A Delsarte–Yudin test of the axes through a cyclic code of length 21 and dimension 10 over GF(2) as a ground state of 1/(r² + 1)² on ℝP²⁰

N = 512 undirected axes in ℝ²¹ act as classical particles. Two at an angle θ have the distance r = sin θ. The energy E sums 1/(r² + 1)² over all 130816 pairs, and E₀ is its minimum. The candidate is the axes through the sequences of length 21 over GF(2) that obey the linear recurrence with characteristic polynomial z¹⁰ + z⁸ + z⁶ + z⁴ + z³ + 1, with each symbol replaced by ±1 and the whole vector normalized.

Bounds are rounded outwards (lower ones down, upper ones up). Unlike other decimals, differences from a bound (also as percentages) use its printed value.

Words that differ in w places have the inner product 1 − (2/21)w. The code is linear, and listing it gives each word's partners as 21 at w = 5, 210 at w = 8, 280 at w = 9, 280 at w = 12, 210 at w = 13, 21 at w = 16, 1 at w = 21. Opposite points share an axis, so the counts at ± each inner product are added and halved.

With t = cos²θ, a pair has f(t) = 1/(2 − t)². The zonal polynomials of ℝP²⁰ are P₁ = (21t − 1)/20, P₂ = (575t² − 138t + 3)/440, P₃ = (1305t³ − 675t² + 75t − 1)/704, P₄ = (267003t⁴ − 226548t³ + 54810t² − 3780t + 35)/91520, P₅ = (365893t⁵ − 445005t⁴ + 178002t³ − 26970t² + 1305t − 9)/73216, … Decimals are calculated from unrounded values, and then rounded.
t | partners n | f | P₁ | P₂ | P₃ | P₄ | P₅
1/49 | 280 | 2401/9409 | −1/35 | 127/132055 | 479/1294139 | −0.00023158 | 0.00010704
25/441 | 210 | 194481/734449 | 1/105 | −0.0067620 | 0.0018753 | −0.00045519 | 8.6779×10⁻⁵
121/441 | 21 | 194481/579121 | 5/21 | 40955/2139291 | −0.0060819 | −0.00046112 | 0.00057886
So E/N = ½ Σ n f = 67.05533. The candidate's structure factors S_k = 1 + Σ n P_k are S₁ = 0, S₂ = 25600/101871, S₃ = 621568/453789, S₄ = 0.82988, S₅ = 1.0604, so it's a 1-design. Any configuration's S_k are sums of squares, and for h = Σ c_k P_k,
2E/N = 512c₀ − h(1) + Σ n (f − h) + Σ_(k≥1) c_k S_k.
A bound needs h ≤ f and c₁, c₂, … ≥ 0.

Interpolating f at its own 1/49, 1/49, 25/441, 25/441, 121/441, 121/441 gives Newton coefficients 2401/9409, 235298/912673, 0.200238, 0.137811, 0.1025535, 0.07257984, and h = 0.2632556 + 0.2909232 P₁ + 0.2118633 P₂ + 0.1218536 P₃ + 0.05474708 P₄ + 0.01452339 P₅. It proves E₀/N ≥ 66.9148, and misses the candidate by (c₂S₂ + c₃S₃ + c₄S₄ + c₅S₅)/2 ≈ 0.14.

In an ideal 2-design, the 511 partners would have Σt = 491/21, Σt² = 351/161. Radau quadrature puts them at 0 and the root of 11293t − 1053, that is at 0, 0.0932, with weights 260.25, 250.75. Let h touch f nearby. The divided differences of f at 0, 1/10, 1/10 are
order 0: 1/4, 100/361, 100/361
order 1: 195/722, 2000/6859
order 2: 1475/6859
Newton's products expand as
t = 1/21 + (20/21) P₁
t(t − 1/10) = 1/690 + (2/15) P₁ + (88/115) P₂
So h = 0.2631728 + (41180/144039) P₁ + (25960/157757) P₂. The slack f − h = (25/6859)t(t − 1/10)²(156 − 59t)/(2 − t)² is nonnegative on [0, 1). Hence E₀/N ≥ (512c₀ − h(1))/2 ≈ (512 × 0.2631728 − 19579/27436)/2, and
67.0154 ≤ E₀/N ≤ 67.0554.

These bounds differ by 0.0400, which is 19% of the 0.207 saved over random positions. Of the slack, 6.5% comes from t = 1/49, 4.1% from t = 25/441, 37.6% from t = 121/441 and 51.8% from S₂.

Lower degrees give 66.90 (degree 1, contacts at 0.046).